Which of these lower bounds are real? The valence electrons of the methyl anion with its C–H4 bond stretched to 1.80 Å

The methyl anion (CH₃⁻, SMILES [CH3-]), with its C–H4 bond stretched from 1.15 to 1.80 Å. Bond lengths in Å: C–H2, C–H3 1.15. We keep 8 electrons in 7 delocalized RHF/def2-SVP orbitals, named by their main parts, and freeze the other 2. Filled in the mean field: 1 = σ(C–H2) + σ(C–H3) + sp(C), 2 = σ(C–H2) − σ(C–H3), 3 = sp(C) + σ(C–H4), 4 = sp(C) − σ(C–H4). Empty: 5 = σ*(C–H4), 6 = σ*(C–H2) − σ*(C–H3), 7 = σ*(C–H2) + σ*(C–H3).
H = Σ h_pq E_pq + ½ Σ (pq|rs) (E_pq E_rs − δ_qr E_ps), where E_pq = a†_p↑ a_q↑ + a†_p↓ a_q↓. It is defined by its integrals rounded to whole millihartree, with h_pq = h_qp and (pq|rs) = (qp|rs) = (rs|pq). Only the (pq|pq) of at least 1 and the others of size 40 or more are shown.
h11 = −3422, h22 = −3002, h33 = −2596, h44 = −2625, h55 = −2700, h66 = −2511, h77 = −2456, h13 = 56, h14 = −63, h15 = −175, h17 = −418, h26 = −378, h34 = −243, h35 = −377, h37 = 172, h45 = 285, h47 = 78
(11|11) = 537, (11|22) = 498, (11|33) = 375, (11|44) = 400, (11|55) = 447, (11|66) = 504, (11|77) = 525, (22|22) = 496, (22|33) = 345, (22|44) = 367, (22|55) = 399, (22|66) = 495, (22|77) = 490, (33|33) = 417, (33|44) = 380, (33|55) = 439, (33|66) = 374, (33|77) = 352, (44|44) = 426, (44|55) = 425, (44|66) = 405, (44|77) = 377, (55|55) = 536, (55|66) = 442, (55|77) = 423, (66|66) = 542, (66|77) = 501, (77|77) = 553
(12|12) = 135, (13|13) = 55, (14|14) = 54, (15|15) = 55, (16|16) = 51, (17|17) = 91, (23|23) = 21, (24|24) = 16, (25|25) = 15, (26|26) = 109, (27|27) = 65, (34|34) = 78, (35|35) = 84, (36|36) = 32, (37|37) = 27, (45|45) = 68, (46|46) = 29, (47|47) = 20, (56|56) = 22, (57|57) = 29, (67|67) = 88
(11|13) = −48, (11|17) = 86, (11|26) = 46, (11|34) = 59, (11|35) = 77, (11|45) = −72, (22|13) = −45, (22|34) = 56, (22|35) = 69, (22|45) = −59, (33|17) = 42, (33|26) = 56, (44|14) = 41, (44|17) = 60, (44|26) = 78, (44|34) = 43, (55|15) = 53, (55|17) = 90, (55|26) = 96, (55|35) = 42, (66|17) = 54, (66|26) = 64, (66|34) = 75, (66|35) = 86, (66|45) = −60, (77|13) = −63, (77|17) = 83, (77|34) = 60, (77|35) = 75, (77|45) = −73
(12|27) = −51, (12|36) = 51, (12|46) = 42, (12|67) = 94, (13|26) = 40, (16|27) = 41, (17|26) = 66, (26|37) = −40, (27|67) = −52, (34|35) = 60, (34|45) = −47, (35|45) = −47

Several shortcuts offer a lower bound on the lowest singlet level without proving a gap. The aim is to refute each with a trial state, or else to prove it properly. The exact low levels and their states were computed first, by diagonalization. No proof relies on them, but they were used to pose the problem, and help to choose where to start and when to stop. A ket such as |222ud00⟩ is the normalized, spin-adapted configuration with those occupations n1, n2, …, where u and d are single electrons that raise and lower the running spin by ½ (Condon–Shortley phases, creators in orbital order). Numbers are shown rounded, so 0.00 need not be exactly zero, and bounds are rounded outwards. Any number whose inputs aren't all shown comes from unrounded values, and a list of the lowest or largest may stop within a tie.

Setting up
E₁ ≤ E₂ ≤ … are the levels of H on the 490 singlet configurations of 8 electrons.
Measure energies from ⟨2222000|H|2222000⟩ = −12672. The mean field of |2222000⟩, F_pq = h_pq + Σ_r n_r [(pq|rr) − ½(pr|rq)], has F11 = −583, F22 = −258, F33 = −133, F44 = −53, F55 = 498, F66 = 824 and F77 = 829, with the rest at most 3 in size.
The lowest diagonal energies:
  |2222000⟩ at 0
  ⟨222ud00|H|222ud00⟩ = F55 − F44 − (44|55) + 2(45|45) = 498 + 53 − 425 + 2·68 = 262
  ⟨22u2d00|H|22u2d00⟩ = F55 − F33 − (33|55) + 2(35|35) = 498 + 133 − 439 + 2·84 = 360
  |2u22d00⟩ at 387

A trial state for E₁
Let ψ be the normalized lowest state in a trial space of selected configurations, with the mean μ (an upper bound), the residual r = (H − μ)ψ and the variance σ² = |r|². Select |2222000⟩, |2022020⟩ and |ud220ud⟩. Their matrix's lower triangle:
  |2222000⟩: 0
  |2022020⟩: 109, 1440
  |ud220ud⟩: −107, 122, 1860
Then μ = −15.39 and σ² = 62900. Here ψ = 0.99|2222000⟩ − 0.08|2022020⟩ + 0.06|ud220ud⟩. The trial space holds the lowest configuration and the two that couple to it most. It was picked from eight simple trial spaces, favouring those for which the exact level shows that shortcuts fail. If the first level is E and the second is at least β > μ, then ⟨(H − E)(H − β)⟩ ≥ 0 gives Temple's bound E ≥ μ − σ²/(β − μ), whose last term is the loss.

The shortcuts (none of them proved, with Δ = H_ff − μ)
  (a) Temple's formula with the second Ritz value: β = 1420 gives −15.4 − 62940/1435 = −59.3
  (b) Temple's formula with the second diagonal energy: β = 262 gives −15.4 − 62940/277.4 = −242.3
  (c) Weinstein's μ − σ, as some level lies within σ of μ: −15.4 − √62940 = −266.3
  (d) Second order, doubled for safety, μ − 2 Σ r²/Δ: −15.4 − 2(84²/642 + 68²/515 + 66²/615 + …) = −132.3
  (e) The line through the lowest configuration's and ψ's variance and mean, at zero variance: −15.4·86800/(86800 − 62940) = −56.0

What could they have missed?
A configuration with coupling r that lies Δ higher should lower a state by the gain √(Δ²/4 + r²) − Δ/2. The gains for ψ add up to 58, as if its residual lay 62900/58 = 1100 above μ, so any β much above 1100 is suspect. But the residual can't warn of a state that ψ barely couples to. Each low configuration, less the gains from those above it:
  |2222000⟩: 0 − 74 = −74, with 0.99 in ψ
  |222ud00⟩: 262 − 146 = 116, with r = −4.2
  |22u2d00⟩: 360 − 135 = 225, with r = 0
  |2u22d00⟩: 387 − 66 = 321, with r = 0

To second order, E₁ ≈ −73. So try to prove E₁ > −266.3, which takes a lower bound on E₁.

A lower bound on E₁
The bootstrap bounds an operator from below by writing it, at fixed electron number and spin, as a constant plus spin-summed squares |O|² = O†O of combinations of aa, a†a† or a†a (the P, Q and G conditions). Its certificates are checked exactly but not printed. The bootstrap of H itself gives E₁ ≥ −79. Below, P†_pq creates a normalized singlet pair. In |2222000⟩ the squares add up to 79, with 38 from densities, 11 from spin densities, 24 from hole pairs and the rest from electron pairs. That includes 27 from 118|E_26 + E_17 + 0.6E_35 − 0.5E_37 + 0.2E_62 + …|² and 15 from 159|P†_11 + 0.9P†_33 + 0.8P†_44 + 0.5P†_14 + 0.3P†_55 + …|².

Hence E₁ ≥ −79, which is above −132.3. So (b), (c) and (d) are true.

To second order, E₁ ≈ −73. So try to prove E₁ < −56, which takes an upper bound on E₁.

Improving the trial state for E₁
Each addition cancels its share of σ², but brings new residuals.
Candidates to add:
  |2220200⟩: r = 0.9949·68 = 67.65, Δ = 515, gain 8.7, share 7%
  |22ud200⟩: r = 0.995·66 = 66, Δ = 615, gain 7.0, share 7%
  |2202200⟩: r = 0.995·84 = 84, Δ = 642, gain 11, share 11%
  |2ud20ud⟩: r = 0.995·70 + 0.080·26 − 0.062·14 = 71, Δ = 1420, gain 3.5, share 8%
  |2022002⟩: r = 0.995·65 + 0.062·147 − 0.080·88 = 67, Δ = 1408, gain 3.2, share 7%
  |u22du0d⟩: r = 0.995·55 − 0.062·4.5 = 54, Δ = 1227, gain 2.4, share 5%
  |0222200⟩: r = 0.995·55 = 55, Δ = 1572, gain 1.9, share 5%
  |0222002⟩: r = 0.995·91 + 0.062·122 = 98, Δ = 2011, gain 4.8, share 15%
This step's goal is to bring the upper bound on E₁ below −56.1. Steps of up to six configurations were tried, but the best of each size falls short of that. Add all but |u22du0d⟩ and |0222200⟩, the best six of these for μ. Then μ = −47.7 and σ² = 28300.
The largest |r| are 60 on |u2d2002⟩, 55 on |u22du0d⟩ and 45 on |0222020⟩. Totals above each cut:
  above 50: two configurations, gain 4.4, share 23%
  above 30: seven configurations, gain 9.3, share 51%
  above 20: 18 configurations, gain 15, share 75%
This step's goal is to bring the upper bound on E₁ below −56.1. Of the cuts on |r| that were tried (50 and 30), take the highest that meets the goal. Add all above 30, and then any whose new residuals are above it, which takes the trial space from nine to 18 configurations. Then μ = −58.9 and σ² = 13200.

Hence E₁ ≤ −58.9, which is below −56. So (e) is false.

To second order, E₁ ≈ −68. So try to prove E₁ < −59.3, which takes an upper bound on E₁.

Improving the trial state for E₁
The largest |r| are 28 on |2ud2ud0⟩, 26 on |2202002⟩ and 25 on |2220020⟩. Add all above 20, and then any whose new residuals are above it, which takes the trial space from 18 to 27 configurations. Then μ = −63.16 and σ² = 8610.

Hence E₁ ≤ −63.1, which is below −59.3. So (a) is false.

Result
So E₁ lies in [−79, −63.1], a window of 15.9.
  (a) −59.3: false, by at least 3.8
  (b) −242.3: true, with at least 163 to spare
  (c) −266.3: true, with at least 187 to spare
  (d) −132.3: true, with at least 53 to spare
  (e) −56.0: false, by at least 7
Diagonalization gives E₁ = −68.15 and E₂ = 140 (computed). So (b) reached a true bound from a false β.

A second case: the valence electrons of the methyl anion with the three bonds at C each 24° out of plane

The methyl anion (CH₃⁻, SMILES [CH3-]), with the three bonds at C each 24° out of plane. Bond lengths in Å: C–H2, C–H3, C–H4 1.15. We keep 8 electrons in 7 delocalized RHF/6-31G orbitals, named by their main parts, and freeze the other 2. Filled in the mean field: 1 = σ(C–H2) + σ(C–H3) + σ(C–H4) + sp(C), 2 = σ(C–H2) − σ(C–H4), 3 = σ(C–H2) − σ(C–H3) + σ(C–H4), 4 = sp(C). Empty: 5 = σ*(C–H2) + σ*(C–H3) + σ*(C–H4), 6 = σ*(C–H2) − σ*(C–H3) + σ*(C–H4), 7 = σ*(C–H2) − σ*(C–H4).
Now H has these integrals:
h11 = −3565, h22 = −3033, h33 = −3033, h44 = −2927, h55 = −2512, h66 = −2615, h77 = −2615, h14 = −17, h15 = −518, h16 = 1, h27 = −437, h35 = −1, h36 = −437, h45 = 130
(11|11) = 519, (11|22) = 465, (11|33) = 465, (11|44) = 447, (11|55) = 497, (11|66) = 496, (11|77) = 496, (22|22) = 479, (22|33) = 395, (22|44) = 403, (22|55) = 446, (22|66) = 428, (22|77) = 489, (33|33) = 479, (33|44) = 403, (33|55) = 446, (33|66) = 490, (33|77) = 429, (44|44) = 535, (44|55) = 406, (44|66) = 463, (44|77) = 463, (55|55) = 509, (55|66) = 478, (55|77) = 478, (66|66) = 550, (66|77) = 483, (77|77) = 549
(12|12) = 110, (13|13) = 110, (14|14) = 65, (15|15) = 90, (16|16) = 49, (17|17) = 49, (23|23) = 42, (24|24) = 21, (25|25) = 52, (26|26) = 31, (27|27) = 111, (34|34) = 21, (35|35) = 52, (36|36) = 111, (37|37) = 31, (45|45) = 21, (46|46) = 37, (47|47) = 37, (56|56) = 81, (57|57) = 81, (67|67) = 33
(11|14) = −20, (11|15) = 97, (11|27) = 63, (11|36) = 63, (11|45) = −28, (22|13) = 52, (22|14) = −9, (22|15) = 52, (22|16) = −18, (22|27) = 17, (22|34) = −8, (22|35) = −33, (22|36) = 54, (22|45) = −9, (22|46) = 19, (22|56) = 44, (33|13) = −52, (33|14) = −9, (33|15) = 52, (33|16) = 18, (33|27) = 54, (33|34) = 8, (33|35) = 33, (33|36) = 17, (33|45) = −9, (33|46) = −19, (33|56) = −44, (44|14) = 62, (44|15) = 81, (44|27) = 96, (44|36) = 96, (44|45) = −21, (55|14) = −40, (55|15) = 93, (55|27) = 40, (55|36) = 40, (55|45) = −33, (66|13) = −26, (66|14) = 15, (66|15) = 81, (66|16) = 24, (66|27) = 83, (66|34) = 10, (66|35) = 30, (66|36) = 66, (66|45) = −12, (66|46) = −7, (66|56) = −26, (77|13) = 26, (77|14) = 15, (77|15) = 81, (77|16) = −24, (77|27) = 66, (77|34) = −10, (77|35) = −29, (77|36) = 83, (77|45) = −12, (77|46) = 7, (77|56) = 25
(12|17) = 11, (12|23) = 52, (12|24) = −6, (12|25) = −32, (12|26) = −42, (12|37) = −42, (12|47) = 43, (12|57) = 86, (12|67) = 26, (13|16) = 11, (13|27) = −42, (13|34) = −6, (13|35) = −32, (13|36) = 42, (13|46) = 43, (13|56) = 86, (14|15) = −7, (14|27) = 37, (14|36) = 37, (14|45) = 11, (15|27) = 66, (15|36) = 66, (15|45) = −34, (16|27) = 7, (16|34) = 19, (16|35) = 37, (16|36) = −7, (16|46) = 12, (16|56) = 1, (17|23) = −18, (17|24) = 19, (17|25) = 37, (17|26) = 7, (17|37) = 7, (17|47) = 12, (17|57) = 1, (17|67) = −24, (23|24) = −8, (23|25) = −33, (23|26) = −18, (23|37) = −19, (23|47) = 19, (23|57) = 44, (23|67) = 30, (24|25) = 12, (24|26) = 8, (24|37) = 8, (24|47) = 13, (24|57) = −10, (24|67) = −10, (25|26) = 26, (25|37) = 26, (25|47) = −14, (25|57) = −32, (25|67) = −30, (26|37) = 29, (26|47) = −17, (26|57) = −39, (26|67) = −8, (27|34) = 8, (27|35) = 26, (27|36) = 51, (27|45) = −16, (27|46) = −17, (27|56) = −39, (34|35) = 12, (34|36) = −8, (34|46) = 13, (34|56) = −10, (35|36) = −26, (35|46) = −14, (35|56) = −32, (36|45) = −16, (36|46) = 17, (36|56) = 39, (37|47) = −17, (37|57) = −39, (37|67) = −8, (46|56) = 32, (47|57) = 32, (47|67) = 7, (57|67) = 25

Several shortcuts offer a lower bound on the lowest singlet level without proving a gap. The aim is to refute each with a trial state, or else to prove it properly. Again the exact levels and states were used to pose the problem, and help to choose where to start and when to stop.

Setting up
E₁ ≤ E₂ ≤ … are the levels of H on the 490 singlet configurations of 8 electrons.
Measure energies from ⟨2222000|H|2222000⟩ = −13530. The mean field of |2222000⟩ has F11 = −577, F22 = −201, F33 = −201, F44 = 7, F55 = 863, F66 = 911 and F77 = 911, with the rest at most 2 in size.
The lowest diagonal energies:
  |2222000⟩ at 0
  ⟨222ud00|H|222ud00⟩ = F55 − F44 − (44|55) + 2(45|45) = 863 − 7 − 406 + 2·21 = 492
  ⟨222u0d0|H|222u0d0⟩ = F66 − F44 − (44|66) + 2(46|46) = 911 − 7 − 463 + 2·37 = 515
  |222u00d⟩ at 515

A trial state for E₁
Select |2222000⟩, |2202020⟩, |2022002⟩, |u2d2ud0⟩, |ud22u0d⟩, |0222200⟩ and |2ud20ud⟩. Their matrix's lower triangle:
  |2222000⟩: 0
  |2202020⟩: 111, 1515
  |2022002⟩: 111, 0, 1518
  |u2d2ud0⟩: −103, 106, 0, 1908
  |ud22u0d⟩: −103, 0, 106, −4.5, 1909
  |0222200⟩: 90, 0, 0, 106, 106, 2100
  |2ud20ud⟩: −80, 9, 9, −53, −53, 0, 1483
Then μ = −38.4 and σ² = 29200. Here ψ = 0.99|2222000⟩ − 0.08|2202020⟩ − 0.07|2022002⟩ + 0.06|u2d2ud0⟩ + 0.06|ud22u0d⟩ + 0.06|2ud20ud⟩ − 0.05|0222200⟩. The trial space holds the lowest configuration and the six that couple to it most. It was picked from five simple trial spaces, favouring those for which the exact level shows that shortcuts fail.

The shortcuts (none of them proved, with Δ = H_ff − μ)
  (a) Temple's formula with the second diagonal energy: β = 492 gives −38.4 − 29200/530 = −93.5
  (b) Weinstein's μ − σ, as some level lies within σ of μ: −38.45 − √29210 = −209.4
  (c) Second order, doubled for safety, μ − 2 Σ r²/Δ: −38.4 − 2(50²/1523 + 48²/1474 + 48²/1474 + …) = −74.9
  (d) The line through the lowest configuration's and ψ's variance and mean, at zero variance: −38.45·95000/(95000 − 29200) = −55.5
One other shortcut is left out, as too close to the exact level to call.

What could they have missed?
The gains for ψ add up to 18, as if its residual lay 29200/18 = 1600 above μ, so any β much above 1600 is suspect. Each low configuration, less the gains from those above it:
  |2222000⟩: 0 − 58 = −58, with 0.99 in ψ
  |222ud00⟩: 492 − 73 = 419, with r = 4.3
  |222u0d0⟩: 515 − 61 = 454, with r = −0.20
  |222u00d⟩: 515 − 62 = 453, with r = 0

To second order, E₁ ≈ −57. So try to prove E₁ > −209.4, which takes a lower bound on E₁.

A lower bound on E₁
The bootstrap of H itself gives E₁ ≥ −67.1. Below, S_pq = ½ a†_p σ a_q is a spin density. In |2222000⟩ the squares add up to 67.1, with 34 from densities, 14 from spin densities, 14 from hole pairs and the rest from electron pairs. That includes 23 from 175|E_15 + 0.9E_27 + 0.9E_36 − 0.3E_45 + 0.2E_72 + …|² and 9.3 from 112|S_15 + 0.9S_27 + 0.9S_36 − 0.4S_45 − 0.14S_63 + …|².

Hence E₁ ≥ −67.1, which is above −74.9. So (a), (b) and (c) are true.

To second order, E₁ ≈ −56.7. So try to prove E₁ < −55.5, which takes an upper bound on E₁.

Improving the trial state for E₁
Candidates to add:
  |2220020⟩: r = 0.988·37 − 0.075·21 = 35, Δ = 1153, gain 1.1, share 4%
  |2220002⟩: r = 0.988·37 − 0.075·21 = 35, Δ = 1152, gain 1.1, share 4%
  |2202200⟩: r = 0.988·52 + 0.061·135 − 0.075·81 − 0.048·110 = 48, Δ = 1474, gain 1.6, share 8%
  |2ud2u0d⟩: r = −0.988·52 + 0.061·81.5 − 0.075·62 + 0.057·50 + … = −49.6, Δ = 1523, gain 1.6, share 8%
  |2022200⟩: r = 0.988·52 + 0.061·135 − 0.075·81 − 0.048·110 = 48, Δ = 1474, gain 1.6, share 8%
  |u22d200⟩: r = 0.988·48.1 + 0.048·35 + 0.061·2.8 + 0.061·2.8 = 49.5, Δ = 1660, gain 1.5, share 8%
  |0222020⟩: r = 0.988·49 − 0.075·110 + 0.061·135 − 0.048·81 = 44.5, Δ = 2197, gain 0.90, share 7%
  |0222002⟩: r = 0.988·49 − 0.075·110 + 0.061·135 − 0.048·81 = 44.5, Δ = 2196, gain 0.90, share 7%
This step's goal is to bring the upper bound on E₁ below −56.4. Steps of up to six configurations were tried, but the best of each size falls short of that. Add all but |0222020⟩ and |0222002⟩, the best six of these for μ. Then μ = −46.9 and σ² = 18400. Choosing by share gives μ = −46.7, σ² = 17400.
The largest |r| are 43 on |0222020⟩, 43 on |0222002⟩ and 38 on |2202ud0⟩. Totals above each cut:
  above 30: seven configurations, gain 5.9, share 52%
  above 20: 15 configurations, gain 8.5, share 77%
  above 10: 25 configurations, gain 9.7, share 92%
  above 5: 46 configurations, gain 10, share 97%
This step's goal is to bring the upper bound on E₁ below −55.6. Of the cuts on |r| that were tried (30, 20 and 10), take the highest that meets the goal. Add all above 20, and then any whose new residuals are above it, which takes the trial space from 13 to 31 configurations. Then μ = −55.9 and σ² = 4230.

Hence E₁ ≤ −55.9, which is below −55.5. So (d) is false.

Result
So E₁ lies in [−67.1, −55.9], a window of 11.2.
  (a) −93.5: true, with at least 26 to spare
  (b) −209.4: true, with at least 142 to spare
  (c) −74.9: true, with at least 7.8 to spare
  (d) −55.52: false, by at least 0.38
Diagonalization gives E₁ = −57.89 and E₂ = 419 (computed). So (a) reached a true bound from a false β.